A Delsarte–Yudin test of a Reed–Solomon code of length 3 and dimension 2 over GF(9) with all antipodes as a ground state of 1/r² on S²³

N = 162 classical particles lie on the unit sphere in ℝ²⁴, and r is the chord between two. The energy E sums 1/r² over all 13041 pairs, and E₀ is its minimum. The candidate is the values of all polynomials of degree below 2 over GF(9) at 3 fixed points, with each symbol replaced by a vertex of a regular simplex in ℝ⁸ centred at 0 and the whole vector normalized, together with their negatives.

Bounds are rounded outwards (lower ones down, upper ones up). Unlike other decimals, differences from a bound (also as percentages) use its printed value, and shares of the slack are rounded so that they add up.

Words that differ in w places have the inner product 1 − (3/8)w. Any 2 symbols determine a word, so inclusion–exclusion counts its partners as 24 at w = 2, 56 at w = 3. The negatives repeat each count with the opposite sign.

With t = x·y = 1 − r²/2, a pair has f(t) = 1/(2 − 2t). The zonal polynomials of S²³ are P₁ = t, P₂ = (24t² − 1)/23, P₃ = (26t³ − 3t)/23, P₄ = (728t⁴ − 156t² + 3)/575, … Decimals are calculated from unrounded values, and then rounded.
t | partners n | f | P₂ | P₃ | P₄
−1 | 1 | 1/4 | 1 | −1 | 1
−1/4 | 24 | 2/5 | 1/46 | 11/736 | −5/736
−1/8 | 56 | 4/9 | −5/184 | 83/5888 | 379/294400
1/8 | 56 | 4/7 | −5/184 | −83/5888 | 379/294400
1/4 | 24 | 2/3 | 1/46 | −11/736 | −5/736
So E/N = ½ Σ n f = 14893/360. The candidate's structure factors S_k = 1 + Σ n P_k are S₁ = 0, S₂ = 0, S₃ = 0, S₄ = 33453/18400, so it's a 3-design. Any configuration's S_k are sums of squares, and for h = Σ c_k P_k,
2E/N = 162c₀ − h(1) + Σ n (f − h) + Σ_(k≥1) c_k S_k.
A bound needs h ≤ f and c₁, c₂, … ≥ 0.

In an ideal 3-design, the 161 partners would have Σt = −1, Σt² = 23/4, Σt³ = −1. Gauss quadrature puts them at the roots of 548t² + 92t − 19, that is at −0.2882, 0.1203, with weights 49.86, 111.14. Let h touch f nearby. The divided differences of f at −2/7, −2/7, 1/7, 1/7 are
order 0: 7/18, 7/18, 7/12, 7/12
order 1: 49/162, 49/108, 49/72
order 2: 343/972, 343/648
order 3: 2401/5832
Newton's products expand as
t + 2/7 = 2/7 + P₁
(t + 2/7)² = 145/1176 + (4/7) P₁ + (23/24) P₂
(t + 2/7)²(t − 1/7) = 17/2744 + (3/26) P₁ + (23/56) P₂ + (23/26) P₃
So h = 24325/46656 + (27881/50544) P₁ + (7889/15552) P₂ + (55223/151632) P₃. The slack f − h = (2401/5832)(t + 2/7)²(t − 1/7)²/(1 − t) is nonnegative on [−1, 1). Hence E₀/N ≥ (162c₀ − h(1))/2 = (162 × 24325/46656 − 35/18)/2, and
41.258 ≤ E₀/N ≤ 41.370.

These bounds differ by 0.112, which is 14% of the 0.797 saved over random positions. Of the slack, 61.9% comes from t = −1, 0.7% from t = −1/4, 17.2% from t = −1/8, 0.6% from t = 1/8 and 19.6% from t = 1/4. The candidate is not a ground state: numerical descent reaches a verified E/N ≤ 41.288, which is below the candidate's E/N by 0.0814, or 73% of the gap. So 41.258 ≤ E₀/N ≤ 41.288.

Lower degrees give 40.0 (degree 1, contacts at −0.006) and 40.73 (degree 2, contacts at −1, 0.03).